Which importance score picks the best cubic operators

Example 1: BF⁻ at 2.90 Å (quartet), in 6-31+G

BF⁻, with its nuclei 2.90 Å apart along z. We keep 11 electrons in 24 localized ROHF/6-31+G orbitals of the quartet, and freeze 4 core electrons. Filled in Hartree–Fock: 1 = s(F), 2 = px(F), 3 = py(F), 4 = pz(F). Half filled: 5 = s(B), 6 = px(B), 7 = py(B). Empty: 8 = pz(B). Outer (empty, and beyond the valence shells): 9–16 = s, s′, px, py, pz, px′, py′, pz′ on B; 17–24 = s, s′, px, py, pz, px′, py′, pz′ on F.

H is the Hamiltonian in these orbitals, defined by its integrals rounded to doubles, and E₀ is its lowest quartet energy, in this finite basis and not the continuum. Energies are in millihartree, measured from the Hartree–Fock energy, rounded to −123.88323 hartree. Hartree–Fock means the solution that our iterations reach, which need not be the lowest. Bounds are proved, rounding errors included, and other numbers are only computed. The bounds are rounded outwards, and the windows between them come from the printed numbers. A solve can stop short of its optimum, usually by under 0.1 millihartree, so two solves of the same program can differ slightly.

A lower bound L comes from a semidefinite program that writes H − L as a sum of squares, plus terms that vanish at this electron number and spin. The P, Q and G conditions supply the squares O†O in which O is a sum of terms a_p a_q (P), of terms a†_p a†_q (Q), or of terms a†_p a_q and a constant (G). The T2′ condition supplies (C + u)†(C + u) + (C + v)(C + v)†, whose three-body parts cancel. Here C is a sum of cubic terms a†_p a_q a_r, and u and v are sums of single annihilators. We take the state with S_z = S, and use the terms of T2′ that change S_z by ½. The dual program minimizes the energy over one- and two-electron density matrices that give the vanishing terms a zero mean and no allowed square a negative one. No real state need have these relaxed density matrices. A square's mean is a quadratic form in its coefficients, so each condition says that this form's matrix has no negative eigenvalue. To write it, we normal-order the terms with respect to Hartree–Fock, and count distinct products of spin-orbital operators as orthonormal.

An upper bound comes from a trial state, for which we try two or more choices of orbitals and starting point, suggested by a rough solve with T2′, and keep the most promising. Apart from the bound, we compute the state's second-order perturbation correction, from a random sample of its terms if there are too many to sum.

A selected-CI trial state of about 1 million determinants in localized orbitals gives E₀ ≤ −168.5, and second-order perturbation theory would lower its energy by 0.09. P, Q and G give E₀ ≥ −204.5, so the window between the bounds is 36.0 wide.

The whole T2′ matrix has rows for 24³ = 13824 index triples pqr. It gives E₀ ≥ −173.5, a window of 5.0. We now start from no triples, and add them in batches. In each round every score below proposes the remaining triples that it ranks highest, we solve with each proposal, and we keep the one that gains most. The batches' sizes are drawn at random, first as 2% to 4% of all triples and then as 45% to 90% of those that we have, and rounded to one figure. We stop once we have 97% of the whole matrix's gain, or when the next batch, before rounding, would take us past 70% of its triples. The triples pqr and prq go together, with the larger of their scores. We work out the scores with energies in hartree, and add 10⁻⁷ d_p d_q d_r to break ties. Here d_p is how far the trial state's occupation of p lies from Hartree–Fock's, plus 1 if p is half filled, and Γ_ps,qr = Σ_στ ⟨a†_pσ a†_sτ a_rτ a_qσ⟩ is the two-electron density matrix.
- least change: the least of d_p, d_q and d_r.
- occupied annihilators: how many of q and r are occupied in Hartree–Fock.
- exchange: the exchange integral (pq|qp) times d_r.
- integrals: the sum of (pq|sr)² over s ≠ r.
- relaxed Γ: the sum of Γ_ps,qr² over s in the present relaxed density matrices, for p and s different from q and r.
- eigenvectors: the squared coefficient of the triple in the ten lowest eigenvectors of the whole T2′ matrix at the present relaxed density matrices, each weighted by the size of its eigenvalue, and averaged over pqr and prq.
- random: a random number.

In order of the orbitals, d = 0.012, 0.031, 0.031, 0.182, 1.107, 1.025, 1.025, 0.037, 0.008, 0.001, 0.017, 0.017, 0.001, 0.010, 0.010, 0.001, 0.012, 0.001, 0.027, 0.027, 0.023, 0.003, 0.003, 0.003.

Before trying a change, we find the lowest and the fifth-lowest eigenvalue of the enlarged T2′ matrix at the present relaxed density matrices, in thousandths. A negative eigenvalue is a violation, and any above −0.05 is shown as 0. For each proposal we also give its two highest triples, and its commonest patterns. A pattern such as e†ff says that p is an empty valence orbital and q and r are filled, and h is half filled, and o is outer.

Round 1, with a batch of at most 400 triples.
score | highest triples | patterns | lowest eigenvalue | fifth
least change | (5,5,5) (5,6,5) | f†fh 14%, h†fh 14% | −13.5 | −3.9
occupied annihilators | (5,5,5) (5,6,5) | o†hh 32%, h†fh 18%, o†fh 14% | −4.5 | −1.5
exchange | (1,5,1) (3,5,3) | o†ho 37%, f†fh 15%, f†ho 11% | −9.4 | −2.6
integrals | (1,20,1) (1,19,1) | o†oo 27%, f†fo 23%, o†fo 15% | −4.4 | −3.8
relaxed Γ | (19,4,2) (20,4,3) | f†oo 21%, o†ff 14% | −7.7 | −2.2
eigenvectors | (5,5,5) (7,7,5) | o†ho 16%, h†ho 12% | −20.4 | −8.4
random | (23,14,14) (3,11,3) | o†oo 28%, o†ho 15%, o†fo 12% | −1.1 | 0
Gains (here and below, from the unrounded bounds), largest first: eigenvectors 3.8, integrals 3.0, relaxed Γ 2.8, least change 1.1, exchange 1.1, occupied annihilators 0.45, random 0.02.
The best proposal makes 400 triples and gives E₀ ≥ −200.7, a window of 32.2.

Round 2, with a batch of at most 200 triples.
score | highest triples | patterns | lowest eigenvalue | fifth
least change | (6,5,5) (7,5,5) | h†fh 20%, f†fh 14%, h†ff 13% | −2.6 | −0.9
occupied annihilators | (6,5,5) (7,5,5) | o†hh 32%, h†fh 29%, f†hh 14% | −2.7 | −1.8
exchange | (1,6,1) (1,7,1) | o†ho 50%, f†fh 20%, f†ho 12% | −2.0 | −1.2
integrals | (1,20,1) (1,19,1) | f†fo 32%, o†oo 28%, f†ff 14% | −3.8 | −2.8
relaxed Γ | (20,3,2) (19,3,2) | o†ff 25%, f†oo 24% | −4.5 | −3.3
eigenvectors | (20,19,6) (19,20,7) | f†fo 15%, o†fo 15% | −6.2 | −3.3
random | (10,9,2) (20,10,4) | o†oo 32%, o†fo 12% | −1.3 | −0.2
Gains, largest first: relaxed Γ 3.3, eigenvectors 2.8, integrals 2.1, occupied annihilators 0.79, exchange 0.78, least change 0.45, random 0.14.
The best proposal makes 599 triples and gives E₀ ≥ −197.4, a window of 28.9.

Round 3, with a batch of at most 500 triples.
score | highest triples | patterns | lowest eigenvalue | fifth
least change | (5,7,6) (6,7,5) | h†fh 8.0% | −4.5 | −4.2
occupied annihilators | (5,7,6) (6,7,5) | o†fh 30%, o†hh 25%, f†fh 13% | −2.6 | −1.7
exchange | (1,6,1) (1,7,1) | o†ho 49%, o†fh 16%, f†ho 15% | −3.1 | −1.7
integrals | (1,20,1) (1,19,1) | o†oo 40%, o†fo 24%, f†fo 20% | −5.1 | −4.3
relaxed Γ | (17,1,1) (1,17,17) | f†oo 30%, o†fh 14%, o†ff 10% | −3.8 | −2.9
eigenvectors | (6,7,3) (19,20,7) | f†fo 16%, o†fo 14%, o†ho 13% | −7.0 | −5.2
random | (10,14,1) (4,20,10) | o†oo 32%, o†fo 15% | −3.8 | −0.8
Gains, largest first: integrals 8.4, eigenvectors 7.4, relaxed Γ 6.0, least change 2.7, exchange 2.2, occupied annihilators 2.0, random 1.2.
The best proposal makes 1098 triples and gives E₀ ≥ −189.0, a window of 20.5.

Round 4, with a batch of at most 800 triples.
score | highest triples | patterns | lowest eigenvalue | fifth
least change | (5,7,6) (6,7,5) | o†fh 8.8% | −4.5 | −3.0
occupied annihilators | (5,7,6) (6,7,5) | o†fh 46%, o†hh 15% | −2.5 | −1.9
exchange | (1,6,1) (1,7,1) | o†ho 54%, o†fh 13%, f†ho 12% | −2.9 | −2.2
integrals | (13,13,6) (4,24,3) | o†oo 36%, o†fo 16% | −3.6 | −1.5
relaxed Γ | (8,4,1) (4,21,5) | f†oo 26%, o†fh 13%, o†ff 12% | −3.2 | −2.3
eigenvectors | (8,20,3) (8,19,2) | o†fo 19%, o†ho 18% | −5.1 | −4.8
random | (17,13,9) (8,19,9) | o†oo 26%, o†fo 14%, o†ho 12% | −1.4 | −0.5
Gains, largest first: relaxed Γ 7.2, integrals 5.0, eigenvectors 3.7, occupied annihilators 3.4, exchange 3.0, least change 2.9, random 1.4.
The best proposal makes 1897 triples and gives E₀ ≥ −181.8, a window of 13.3.

Round 5, with a batch of at most 1000 triples.
score | highest triples | patterns | lowest eigenvalue | fifth
least change | (5,7,6) (6,7,5) | o†ho 12%, o†fo 11% | −3.1 | −1.9
occupied annihilators | (5,7,6) (6,7,5) | o†fh 27%, h†ho 19%, o†ff 11% | −1.7 | −1.4
exchange | (1,6,1) (1,7,1) | o†ho 47%, f†ho 14%, o†fh 13% | −2.4 | −2.0
integrals | (13,13,6) (4,24,3) | o†oo 43%, o†fo 15%, o†ho 11% | −2.6 | −1.4
relaxed Γ | (11,5,2) (12,5,3) | o†fh 14%, f†oo 13%, h†oo 12% | −2.1 | −1.4
eigenvectors | (5,19,1) (5,17,2) | o†fo 23%, o†ho 22%, o†oo 11% | −4.2 | −3.4
random | (5,15,15) (24,24,16) | o†oo 29%, o†fo 15%, o†ho 12% | −1.8 | −0.6
Gains, largest first: integrals 3.6, relaxed Γ 2.8, eigenvectors 2.7, exchange 2.5, occupied annihilators 1.9, least change 1.7, random 1.1.
The best proposal makes 2896 triples and gives E₀ ≥ −178.2, a window of 9.7.

Round 6, with a batch of at most 2000 triples.
score | highest triples | patterns | lowest eigenvalue | fifth
least change | (5,7,6) (6,7,5) | o†ho 12%, o†fo 12% | −3.0 | −2.3
occupied annihilators | (5,7,6) (6,7,5) | o†ho 23%, o†fh 14%, h†fo 13% | −2.4 | −1.7
exchange | (17,17,6) (17,17,7) | o†ho 43% | −2.4 | −1.7
integrals | (19,16,2) (8,22,21) | o†oo 42%, o†fo 19% | −2.2 | −1.0
relaxed Γ | (12,5,3) (6,3,2) | f†oo 17%, h†oo 16% | −2.4 | −1.8
eigenvectors | (5,19,1) (5,20,1) | o†fo 25%, o†ho 22%, o†oo 16% | −3.7 | −2.9
random | (24,22,3) (6,10,4) | o†oo 31%, o†fo 16%, o†ho 13% | −1.1 | −0.5
Gains, largest first: relaxed Γ 2.8, integrals 2.6, eigenvectors 2.3, occupied annihilators 2.2, exchange 2.2, least change 2.1, random 1.2.
The best proposal makes 4895 triples and gives E₀ ≥ −175.4, a window of 6.9.

Round 7, with a batch of at most 4000 triples.
score | highest triples | patterns | lowest eigenvalue | fifth
least change | (5,7,6) (6,7,5) | o†oo 27%, o†fo 17%, o†ho 13% | −1.3 | −1.0
occupied annihilators | (5,7,6) (6,7,5) | o†fo 38%, o†ho 29% | −1.4 | −1.0
exchange | (17,17,6) (17,17,7) | o†ho 28%, o†oo 22%, o†fo 19% | −1.1 | −1.0
integrals | (21,22,8) (21,23,8) | o†oo 47%, o†fo 19%, o†ho 12% | −1.2 | −1.2
relaxed Γ | (5,21,20) (5,21,19) | o†oo 28%, o†fo 22%, o†ho 15% | −1.3 | −1.2
eigenvectors | (1,4,3) (1,4,2) | o†oo 35%, o†fo 27%, o†ho 18% | −1.4 | −1.3
random | (23,19,7) (3,22,6) | o†oo 36%, o†fo 20%, o†ho 14% | −0.6 | −0.5
Gains, largest first: integrals 1.7, eigenvectors 1.7, relaxed Γ 1.6, occupied annihilators 1.4, exchange 1.2, least change 1.1, random 1.1.
The best proposal makes 8894 triples and gives E₀ ≥ −173.7, a window of 5.2.

So 64% of the triples gain 30.8 of the possible 31.0, or 99%.

Example 2: PS at 4.20 Å (doublet), in cc-pVDZ

The definitions and methods carry over from above, with every symbol now referring to this example.

PS, with its nuclei 4.20 Å apart along z. We keep 11 electrons in 26 localized ROHF/cc-pVDZ orbitals of the doublet, and freeze 20 core electrons. Filled in Hartree–Fock: 1 = s(P), 2 = pz(P), 3 = s(S), 4 = py(S), 5 = px(S). Half filled: 6 = px(P). Empty: 7 = py(P), 8 = pz(S). Outer (empty, and beyond the valence shells): 9–17 = s, px, py, pz, dxy, dyz, dz², dxz, dx²−y² on P; 18–26 = s, px, py, pz, dxy, dyz, dz², dxz, dx²−y² on S.

H is the Hamiltonian in these orbitals, defined by its integrals rounded to doubles, and E₀ is its lowest doublet energy, in this finite basis and not the continuum. Energies are in millihartree, measured from the Hartree–Fock energy, rounded to −738.03342 hartree.

A selected-CI trial state of about 1 million determinants in localized orbitals gives E₀ ≤ −359.8, and second-order perturbation theory would lower its energy by 0.18. P, Q and G give E₀ ≥ −445.8, so the window between the bounds is 86.0 wide.

The whole T2′ matrix has rows for 26³ = 17576 index triples pqr. It gives E₀ ≥ −370.6, a window of 10.8. We now start from no triples, and add them in batches. Here d_p is how far the trial state's occupation of p lies from Hartree–Fock's, plus 1 if p is half filled.
- median change: the median of d_p, d_q and d_r.
- product: d_p d_q d_r.
- occupied indices: how many of p, q and r are occupied in Hartree–Fock.
- weighted eigenvectors: the triple's diagonal element in the whole T2′ matrix at the present relaxed density matrices, times its squared coefficient in the ten lowest eigenvectors, each weighted by the size of its eigenvalue, and averaged over pqr and prq.

In order of the orbitals, d = 0.053, 0.984, 0.038, 0.040, 1.006, 1.008, 0.992, 0.970, 0.005, 0.005, 0.005, 0.006, 0.011, 0.011, 0.011, 0.011, 0.011, 0.006, 0.006, 0.011, 0.005, 0.013, 0.013, 0.012, 0.011, 0.013.

Round 1, with a batch of at most 400 triples.
score | highest triples | patterns | lowest eigenvalue | fifth
median change | (6,6,6) (5,6,6) | f†fo 9.0%, f†ho 9.0%, h†fo 9.0% | −42.6 | −25.9
product | (6,6,6) (5,6,6) | f†fe 16%, f†ff 11%, e†fe 10% | −109.6 | −77.9
occupied indices | (6,6,6) (5,6,6) | f†ff 31%, f†fe 16%, f†fh 13% | −69.7 | −59.1
exchange | (24,24,6) (26,26,6) | o†fo 18%, o†eo 18%, f†fe 12% | −45.9 | −23.2
integrals | (8,24,8) (24,8,8) | f†fo 20%, o†oo 14%, o†fo 13% | −28.1 | −10.1
weighted eigenvectors | (8,8,2) (7,7,7) | f†oo 13%, f†fe 11% | −132.0 | −90.5
random | (25,19,9) (14,25,8) | o†oo 35%, o†fo 24% | −1.0 | 0
Gains (here and below, from the unrounded bounds), largest first: integrals 18.1, exchange 2.3, product 1.1, weighted eigenvectors 0.79, occupied indices 0.64, median change 0.31, random 0.00.
The best proposal makes 400 triples and gives E₀ ≥ −427.6, a window of 67.8.

Round 2, with a batch of at most 300 triples.
score | highest triples | patterns | lowest eigenvalue | fifth
median change | (5,6,6) (6,6,5) | f†ho 12%, h†fo 12%, o†fh 12% | −49.5 | −33.0
product | (5,6,6) (6,6,5) | f†fe 19%, f†fh 11%, f†ff 10% | −93.7 | −73.0
occupied indices | (5,6,6) (6,6,5) | f†ff 33%, f†fh 16%, f†fe 15% | −67.9 | −54.8
exchange | (24,24,6) (26,26,6) | o†fo 17%, o†eo 17%, f†fe 13% | −32.1 | −14.4
integrals | (5,25,5) (25,5,5) | o†fo 19%, o†oo 16%, f†fo 13% | −4.7 | −3.7
weighted eigenvectors | (8,8,2) (2,8,2) | f†oo 15%, f†fe 11% | −106.7 | −79.9
random | (2,24,9) (14,21,21) | o†oo 33%, o†fo 18%, f†oo 11% | −4.2 | −0.7
Gains, largest first: integrals 4.1, weighted eigenvectors 1.9, exchange 1.6, median change 1.3, product 1.3, occupied indices 1.1, random 0.33.
The best proposal makes 699 triples and gives E₀ ≥ −423.5, a window of 63.7.

Round 3, with a batch of at most 600 triples.
score | highest triples | patterns | lowest eigenvalue | fifth
median change | (5,6,6) (6,6,5) | f†ho 6.0%, f†eo 6.0%, h†fo 6.0% | −65.2 | −54.3
product | (5,6,6) (6,6,5) | f†fe 8.7% | −90.0 | −70.3
occupied indices | (5,6,6) (6,6,5) | f†ff 15%, f†fo 13% | −70.3 | −58.5
exchange | (24,24,6) (26,26,6) | o†fe 12% | −22.1 | −12.0
integrals | (19,19,3) (10,10,6) | o†oo 19%, o†fo 17%, f†oo 15% | −10.0 | −7.4
weighted eigenvectors | (2,8,2) (8,2,2) | f†oo 17% | −105.5 | −78.1
random | (3,14,6) (5,23,13) | o†oo 35%, o†fo 19%, f†oo 11% | −11.5 | −1.3
Gains, largest first: integrals 25.0, exchange 8.1, weighted eigenvectors 4.1, product 2.6, occupied indices 2.1, median change 1.4, random 1.2.
The best proposal makes 1299 triples and gives E₀ ≥ −398.5, a window of 38.7.

Round 4, with a batch of at most 600 triples.
score | highest triples | patterns | lowest eigenvalue | fifth
median change | (5,6,6) (6,6,5) | f†ho 6.0%, f†eo 6.0%, h†fo 6.0% | −66.5 | −45.9
product | (5,6,6) (6,6,5) | f†fe 8.7% | −74.0 | −59.5
occupied indices | (5,6,6) (6,6,5) | f†ff 15%, f†fo 13% | −57.3 | −49.5
exchange | (24,24,6) (26,26,6) | o†fo 11%, o†eo 11% | −19.3 | −11.7
integrals | (7,13,2) (13,7,2) | o†fo 28%, f†oo 14%, o†oo 11% | −18.0 | −5.8
weighted eigenvectors | (2,8,2) (8,8,2) | f†oo 9.2% | −85.8 | −66.5
random | (11,24,14) (7,20,5) | o†oo 34%, o†fo 16% | −8.7 | −3.5
Gains, largest first: integrals 14.3, exchange 8.1, weighted eigenvectors 4.9, occupied indices 3.2, product 3.1, median change 1.5, random 0.64.
The best proposal makes 1898 triples and gives E₀ ≥ −384.2, a window of 24.4.

Round 5, with a batch of at most 1000 triples.
score | highest triples | patterns | lowest eigenvalue | fifth
median change | (5,6,6) (6,6,5) | f†fo 11% | −74.0 | −55.7
product | (5,6,6) (6,6,5) | f†eo 7.8%, e†fo 7.8% | −74.1 | −55.4
occupied indices | (5,6,6) (6,6,5) | f†fo 23%, o†ff 12% | −61.8 | −46.3
exchange | (24,24,6) (26,26,6) | o†fo 12%, o†fe 10%, o†eo 10% | −47.6 | −25.2
integrals | (13,10,1) (17,10,1) | o†oo 42%, o†fo 21% | −5.1 | −2.6
weighted eigenvectors | (7,7,5) (8,2,2) | f†fo 12% | −79.7 | −60.8
random | (16,17,7) (5,4,4) | o†oo 40%, o†fo 17% | −3.0 | −0.8
Gains, largest first: exchange 7.2, weighted eigenvectors 5.1, product 4.8, integrals 4.4, median change 3.9, occupied indices 3.9, random 1.3.
The best proposal makes 2897 triples and gives E₀ ≥ −377.0, a window of 17.2.

Round 6, with a batch of at most 2000 triples.
score | highest triples | patterns | lowest eigenvalue | fifth
median change | (5,6,6) (7,6,6) | f†fo 20%, e†fo 11% | −52.1 | −32.8
product | (5,6,6) (6,5,5) | f†fo 18%, e†fo 13%, f†eo 10% | −51.3 | −33.0
occupied indices | (5,6,6) (6,5,5) | f†fo 32%, o†ff 14% | −51.9 | −32.0
exchange | (13,16,6) (16,13,6) | o†fo 22%, o†eo 20%, o†oo 18% | −11.5 | −8.0
integrals | (13,10,1) (17,10,1) | o†oo 49%, o†fo 15% | −12.5 | −6.6
weighted eigenvectors | (7,7,4) (6,5,4) | f†oo 15%, f†fo 15% | −52.9 | −33.8
random | (8,17,8) (23,12,3) | o†oo 38%, o†fo 18%, f†oo 10% | −12.4 | −5.4
Gains, largest first: integrals 4.4, weighted eigenvectors 3.1, median change 2.8, occupied indices 2.7, product 2.6, exchange 2.6, random 1.0.
The best proposal makes 4897 triples and gives E₀ ≥ −372.6, a window of 12.8.

So 28% of the triples gain 73.2 of the possible 75.2, or 97%.

Example 3: MgP at 5.45 Å (quartet), in 6-31G*

The definitions and methods carry over from above, with every symbol now referring to this example.

MgP, with its nuclei 5.45 Å apart along z. We keep 7 electrons in 26 localized ROHF/6-31G* orbitals of the quartet, and freeze 20 core electrons. Filled in Hartree–Fock: 1 = s(Mg), 2 = s(P). Half filled: 3 = px(P), 4 = py(P), 5 = pz(P). Empty: 6 = px(Mg), 7 = py(Mg), 8 = pz(Mg). Outer (empty, and beyond the valence shells): 9–17 = s, px, py, pz, dxy, dyz, dz², dxz, dx²−y² on Mg; 18–26 = s, px, py, pz, dxy, dyz, dz², dxz, dx²−y² on P.

H is the Hamiltonian in these orbitals, defined by its integrals rounded to doubles, and E₀ is its lowest quartet energy, in this finite basis and not the continuum. Energies are in millihartree, measured from the Hartree–Fock energy, rounded to −540.28412 hartree.

A selected-CI trial state of about 20,000 determinants in natural orbitals gives E₀ ≤ −106.63, and second-order perturbation theory would lower its energy by 0.02. P, Q and G give E₀ ≥ −114.69, so the window between the bounds is 8.06 wide.

The whole T2′ matrix has rows for 26³ = 17576 index triples pqr. It gives E₀ ≥ −106.73, a window of 0.10. We now start from no triples, and add them in batches. Here d_p is how far the trial state's occupation of p lies from Hartree–Fock's, plus 1 if p is half filled, and Γ_ps,qr = Σ_στ ⟨a†_pσ a†_sτ a_rτ a_qσ⟩ is the two-electron density matrix.
- occupied indices: how many of p, q and r are occupied in Hartree–Fock.
- occupied annihilators: how many of q and r are occupied in Hartree–Fock.
- amplitudes: the sum over s of the squared first-order amplitude (pq|sr)/(|f_p − f_q| + |f_s − f_r|), with f the diagonal of the spin-averaged Fock matrix, when q and r are occupied and p and s empty or the reverse.
- relaxed Γ: the sum of Γ_ps,qr² over s in the present relaxed density matrices, for p and s different from q and r.
- discrepancy: the sum over s of the squared difference between the present relaxed Γ_ps,qr and the trial state's.
- weighted eigenvectors: the triple's diagonal element in the whole T2′ matrix at the present relaxed density matrices, times its squared coefficient in the ten lowest eigenvectors, each weighted by the size of its eigenvalue, and averaged over pqr and prq.

In order of the orbitals, d = 0.141, 0.045, 1.006, 1.006, 1.006, 0.043, 0.043, 0.043, 0.004, 0.002, 0.002, 0.002, 0.000, 0.000, 0.000, 0.000, 0.000, 0.006, 0.006, 0.006, 0.005, 0.008, 0.008, 0.008, 0.008, 0.008.

Round 1, with a batch of at most 700 triples.
score | highest triples | patterns | lowest eigenvalue | fifth
occupied indices | (5,5,5) (3,5,5) | h†ho 33%, o†hh 17% | −12.0 | −2.7
occupied annihilators | (5,5,5) (3,5,5) | o†fh 31%, o†hh 23%, o†ff 10% | −5.0 | −3.6
amplitudes | (7,1,1) (6,1,1) | h†oo 28%, o†fh 16%, o†hh 14% | −0.7 | −0.3
relaxed Γ | (7,1,1) (6,1,1) | o†fh 13%, h†oo 12% | −7.7 | −1.7
discrepancy | (1,1,1) (5,5,1) | o†fh 12% | −20.5 | −5.4
weighted eigenvectors | (1,8,8) (1,7,7) | h†oo 10% | −25.1 | −10.7
Gains (here and below, from the unrounded bounds), largest first: weighted eigenvectors 4.6, occupied annihilators 2.9, discrepancy 2.7, relaxed Γ 1.6, occupied indices 0.93, amplitudes 0.30.
The best proposal makes 700 triples and gives E₀ ≥ −110.09, a window of 3.46.

Round 2, with a batch of at most 500 triples.
score | highest triples | patterns | lowest eigenvalue | fifth
occupied indices | (3,5,5) (4,5,5) | h†ho 40%, o†hh 23% | −0.5 | −0.2
occupied annihilators | (3,5,5) (4,5,5) | o†fh 39%, o†hh 32% | −1.0 | −0.5
amplitudes | (19,3,3) (20,4,4) | h†oo 26%, o†hh 20%, o†fh 19% | −1.0 | −0.5
relaxed Γ | (10,1,1) (11,1,1) | o†fh 16% | −0.9 | −0.7
discrepancy | (26,2,2) (23,2,2) | o†fh 18%, h†eo 10% | −0.9 | −0.5
weighted eigenvectors | (4,5,2) (3,5,2) | o†oo 16%, o†ho 16%, h†ho 13% | −1.3 | −1.0
Gains, largest first: weighted eigenvectors 2.1, occupied annihilators 1.6, relaxed Γ 1.6, amplitudes 1.0, discrepancy 0.85, occupied indices 0.28.
The best proposal makes 1199 triples and gives E₀ ≥ −107.97, a window of 1.34.

Round 3, with a batch of at most 600 triples.
score | highest triples | patterns | lowest eigenvalue | fifth
occupied indices | (1,5,3) (3,5,1) | h†ho 27%, o†hh 14%, f†ho 11% | −0.2 | −0.2
occupied annihilators | (1,5,3) (3,5,1) | o†fh 28%, h†ho 21%, o†hh 19% | −0.3 | −0.2
amplitudes | (3,19,19) (4,20,20) | h†oo 32%, h†eo 15%, o†fh 14% | −0.4 | −0.2
relaxed Γ | (10,1,1) (11,1,1) | f†oo 14%, o†fh 14%, h†oo 12% | −0.4 | −0.3
discrepancy | (6,3,2) (3,26,6) | f†oo 24%, h†oo 17%, o†fh 15% | −0.4 | −0.3
weighted eigenvectors | (3,4,2) (4,3,2) | o†oo 16% | −0.8 | −0.4
Gains, largest first: weighted eigenvectors 0.57, occupied annihilators 0.38, relaxed Γ 0.36, amplitudes 0.34, discrepancy 0.25, occupied indices 0.22.
The best proposal makes 1799 triples and gives E₀ ≥ −107.40, a window of 0.77.

Round 4, with a batch of at most 1000 triples.
score | highest triples | patterns | lowest eigenvalue | fifth
occupied indices | (3,1,1) (4,1,1) | h†ho 18%, h†fo 18%, o†fh 15% | −0.2 | −0.1
occupied annihilators | (6,4,3) (8,4,3) | h†ho 18%, o†fh 15%, e†ho 12% | −0.2 | −0.1
amplitudes | (22,3,3) (22,4,4) | h†oo 31%, f†oo 24%, h†eo 12% | −0.2 | −0.1
relaxed Γ | (11,1,1) (6,7,7) | f†oo 20%, h†oo 14%, o†fh 11% | −0.3 | −0.2
discrepancy | (22,3,1) (18,4,1) | f†oo 24%, h†oo 16%, o†fh 13% | −0.3 | −0.2
weighted eigenvectors | (26,23,4) (26,25,3) | o†ho 15%, o†oo 14% | −0.4 | −0.3
Gains, largest first: weighted eigenvectors 0.44, relaxed Γ 0.29, occupied annihilators 0.23, occupied indices 0.21, amplitudes 0.21, discrepancy 0.21.
The best proposal makes 2799 triples and gives E₀ ≥ −106.96, a window of 0.33.

So 16% of the triples gain 7.73 of the possible 7.96, or 97%.